Bounds on the spread of a 5σ hole in HBeNC

HBeNC is linear, in the order H–Be–N–C along z. It has Be–H = 1.32 Å, Be–N = 1.53 Å and N–C = 1.18 Å. Ĥ is the Coulomb Hamiltonian of 10 electrons (8 more are frozen) in 8 orbitals: 5σ² 1π⁴ 6σ² 7σ² of Hartree–Fock (RHF) in cc-pVDZ, and the span of their 3 most occupied MP2 natural virtuals. Its rounded integrals define a finite-basis problem, not the continuum one. Energies are in eV, with totals counted from E(RHF) = −107.559 Eh. The Fock levels are 5σ −20.68 (70% on N), 1π −13.76 (67% on N), 6σ −13.40 (47% on H), 7σ −13.07 (80% on C), 2π 8.90 (70% on C) and 8σ 23.50 (49% on Be). Percentages are uncertified weights of orbitals on atoms and, below, of vectors in excitations i → a of the RHF determinant (only the largest are listed).

ψ is the lowest of 328 ¹A₁ states (in C₂v). An electron is suddenly removed from 5σ. Bound the probability F(t) that the ion is left less than t above ψ, from k Lanczos steps on the normalized hole state. Their diagonal and off-diagonal elements a_k and b_k are fixed by its first 2k energy moments (ψ comes from an untimed, verified diagonalization). Bounds are rounded outwards. Widths are taken from the printed bounds; other table entries, intermediate steps and diagnostics use unrounded values.

The 5σ spin orbital has occupation 0.9928, and its hole spreads over 616 ²A₁ states with mean a₁ = 21.243, against Koopmans' 20.68. The variance, b₁² = 6.513², is 44% 5σ 1π → 2π, 26% 5σ² → 8σ and 10% 1π 7σ → 2π. By Cantelli, F(13) ≤ 6.513²/(6.513² + 8.243²) ≈ 0.385 and F(37) ≥ 15.757²/(6.513² + 15.757²) ≈ 0.854.

With a₂ = 49.341 and b₂ = 14.307, the orthonormal polynomials at t = 25 are p₁ = 3.757/6.513 = 0.5768 and p₂ = (−24.341×0.5768 − 6.513)/14.307 = −1.4366. So a line at 25 can hold at most 1/(1 + 0.5768² + 1.4366²) ≈ 0.295. It does so when the Lanczos matrix is extended to 3×3 with the diagonal element 25 − 14.307×0.5768/(−1.4366) ≈ 30.7, which gives the rounded weights 0.6815 at 18.3, 0.2944 at 25 and 0.0240 at 58. By the Chebyshev–Markov–Stieltjes inequalities, its weight below t, without and with that line, encloses the true one: F(25) is in [0.681, 0.977]. No gap is needed.

The chain goes on with (a, b) = (60.9, 23.6), (75.0, 29.7), …, and 32 steps take 8 ms. The table bounds F(t), and its last row the most that any cell of a fine partition of the energy axis can hold:
t | k = 1 | k = 2 | k = 4 | k = 8 | k = 16 | k = 32
13 | [0, 0.385] | [0, 0.098] | [0, 0.011] | [0, 0.001] | [0, 0.001] | [0, 0.001]
17 | [0, 0.703] | [0, 0.407] | [0, 0.109] | [0, 0.030] | [0, 0.002] | [0, 0.001]
19 | [0, 0.894] | [0, 0.838] | [0, 0.732] | [0, 0.639] | [0, 0.236] | [0, 0.001]
21 | [0, 0.999] | [0.098, 0.971] | [0.523, 0.938] | [0.695, 0.922] | [0.810, 0.883] | [0.834, 0.835]
23 | [0.067, 1] | [0.468, 0.975] | [0.788, 0.942] | [0.838, 0.929] | [0.872, 0.921] | [0.918, 0.919]
25 | [0.249, 1] | [0.681, 0.977] | [0.851, 0.947] | [0.875, 0.934] | [0.908, 0.923] | [0.918, 0.919]
29 | [0.586, 1] | [0.837, 0.980] | [0.890, 0.960] | [0.903, 0.947] | [0.916, 0.933] | [0.918, 0.920]
37 | [0.854, 1] | [0.913, 0.990] | [0.918, 0.986] | [0.930, 0.979] | [0.940, 0.971] | [0.943, 0.965]
any one line | ≤ 1 | ≤ 0.97 | ≤ 0.93 | ≤ 0.90 | ≤ 0.85 | ≤ 0.84

Diagonalization (uncertified) finds the main lines 0.83 at 19.26 (81% 5σ hole), 0.083 at 22.17 (78% 1π 7σ → 2π), 0.010 at 31.74 (70% 5σ 1π → 2π) and 0.018 at 36.95 (40% 5σ 1π → 2π). By k = 32, at least 16% of the 5σ hole is provably outside its strongest line.

For each hole, the same bounds on F at a window's two ends bound the weight in it:
hole | occupation | a₁ | b₁ | k | heaviest Ritz line | window | weight in it
5σ | 0.993 | 21.24 | 6.51 | 32 | 0.834 at 19.26 | 17 to 21 | [0.834, 0.835]
1π | 0.979 | 14.58 | 4.60 | 32 | 0.968 at 13.83 | 12 to 16 | [0.968, 0.969]
6σ | 0.999 | 13.45 | 2.35 | 32 | 0.915 at 13.29 | 11 to 15 | [0.985, 0.986]
7σ | 0.994 | 12.99 | 4.11 | 32 | 0.872 at 12.05 | 10 to 14 | [0.950, 0.951]